Consistent marginals for the spin-(1, ½, ½) Ising trimerized chain with single-ion anisotropy and a field along z

Each cell n ∈ ℤ has spins aₙ, bₙ and cₙ of lengths 1, ½ and ½ (ħ = 1), and

H = Σₙ [−aˣₙbˣₙ − bˣₙcˣₙ − 2 cˣₙaˣₙ₊₁ − (aᶻₙ)² − 0.5 (aᶻₙ + bᶻₙ + cᶻₙ)].

Bound the ground-state energy per cell, e, by requiring a cluster's density matrix to look translation invariant.

Gaps and percentages come from the printed, rounded numbers, unless stated otherwise.

On the consecutive sites a₁, b₁, c₁, a₂, b₂, c₂ (written a₁…c₂), sharing each term equally among its copies gives

K = −(1/2) [aˣ₁bˣ₁ + aˣ₂bˣ₂ + bˣ₁cˣ₁ + bˣ₂cˣ₂ + (aᶻ₁)² + (aᶻ₂)²] − 2 cˣ₁aˣ₂ − (1/4) (aᶻ₁ + aᶻ₂ + bᶻ₁ + bᶻ₂ + cᶻ₁ + cᶻ₂),

whose translates add up to H. The sectors of K begin at −2.7439 for even parity of the number of steps down from all spins up and −2.725 for odd. So e ≥ −2.7439 (bounds are verified and rounded outwards). Averaged over translations, the true state has the same reduced density matrix (marginal) on a₁b₁c₁ and a₂b₂c₂, and minimizing ⟨K⟩ under that condition raises the bound to −2.5633. To see what matters, each row below requires one more operator to have the same mean on all its copies in the cluster. Each was picked for its gain and simplicity, from up to 13 tried at that step.

operator | copies' means in the previous optimal density matrix | e ≥ | part of the full gain so far | lost if only this row is dropped (from unrounded values)
(aᶻₙ)² | 0.96, 0.65 | −2.6287 | 64% | 16%
(aˣₙ)²cᶻₙ | 0.10, 0.36 | −2.5936 | 83% | 9%
aᶻₙ | 0.70, 0.46 | −2.5755 | 93% | 12%
bᶻₙcᶻₙ | 0.061, 0.108 | −2.5711 | 96% | 0.2%
(aᶻₙ)²bᶻₙ | 0.242, 0.178 | −2.5690 | 97% | 2%
aˣₙbˣₙ | 0.368, 0.344 | −2.5662 | 98% | 2%

The multipliers of these conditions add terms that cancel between translates. Rounded, they give the certificate

K′ = −0.3 aˣ₁bˣ₁ − 0.7 aˣ₂bˣ₂ − 0.5 bˣ₁cˣ₁ − 0.5 bˣ₂cˣ₂ − 2 cˣ₁aˣ₂ − 0.1 (aᶻ₁)² − 0.9 (aᶻ₂)² − 0.1 aᶻ₁ − 0.4 aᶻ₂ − 0.25 bᶻ₁ − 0.25 bᶻ₂ − 0.25 cᶻ₁ − 0.25 cᶻ₂ − 0.2 (aˣ₁)²cᶻ₁ + 0.2 (aˣ₂)²cᶻ₂ − 0.1 bᶻ₁cᶻ₁ + 0.1 bᶻ₂cᶻ₂ + 0.1 (aᶻ₁)²bᶻ₁ − 0.1 (aᶻ₂)²bᶻ₂.

The sectors of K′ begin at −2.56922 for even parity and −2.565 for odd. So e ≥ −2.5693. The last row's −2.5662 uses the multipliers before rounding, and the full −2.5633 uses all the conditions, in separate certificates.

Matrix-product states of bond dimension χ give e ≤ −2.5567 (χ = 2) and −2.5568 (χ = 4 to 32). The best product state found has −2.5438, so the correlation energy is about 0.0130. The table's three lower bounds impose no condition, equal means for the terms of H, and equal marginals. The gap from the third to −2.5568 is given relative to the correlation energy.

best cluster tried of each length | states | no condition | terms of H | marginals | gap | time
c₁…c₂ | 24 | −2.589 | −2.578 | −2.578 | 163% | 0.03 s
b₁…c₂ | 48 | −2.616 | −2.5653 | −2.5652 | 65% | 0.05 s
a₁…c₂ | 144 | −2.7439 | −2.5634 | −2.5633 | 50% | 0.1 s
c₁…c₃ | 288 | −2.5754 | −2.5599 | −2.5597 | 22% | 0.8 s
b₁…c₃ | 576 | −2.591 | −2.5589 | −2.5587 | 15% | 5 s

Hence −2.5587 ≤ e ≤ −2.5568. The lower bound comes from the marginals on b₁…c₃, by a separate certificate that is not printed. On b₁…c₃, operators outside H close 10% of the gap left at −2.5589.

uncertified mean (a selection) | optimum on 6 spins | on 8 | trial state
aˣₙbˣₙ | 0.359 | 0.364 | 0.368
bˣₙcˣₙ | 0.206 | 0.210 | 0.214
cˣₙaˣₙ₊₁ | 0.381 | 0.385 | 0.388
(aᶻₙ)² | 0.753 | 0.748 | 0.744
aᶻₙ | 0.566 | 0.558 | 0.552
bᶻₙ | 0.224 | 0.212 | 0.203
cᶻₙ | 0.177 | 0.165 | 0.155
(aˣₙ)²cᶻₙ | 0.151 | 0.142 | 0.135

The optimum has entropy under 0.01 bits on a₁…c₂ but 1.10 on a₁b₁c₁, a drop that no translation-invariant state can have. On b₁…c₃ the drop is 0.65 bits.

With coefficient g on O = aᶻₙ + bᶻₙ + cᶻₙ, equal marginals within b₁…c₃ and freshly optimized trial states with χ ≤ 16 give:

g | e ≥ | e ≤ | product state | gap | ⟨O⟩ at the optimum | in the trial state
−0.25 | −2.387431 | −2.387415 | −2.385852 | 1.0% | 0.450 | 0.450
−0.5 | −2.5587 | −2.5568 | −2.5438 | 15% | 0.935 | 0.911
−0.75 | −2.8638 | −2.8579 | −2.7925 | 9.0% | 1.484 | 1.518
−1 | −3.2727 | −3.2715 | −3.1220 | 0.80% | 1.741 | 1.749
−1.5 | −4.188344 | −4.188260 | −4.000000 | 0.045% | 1.888 | 1.888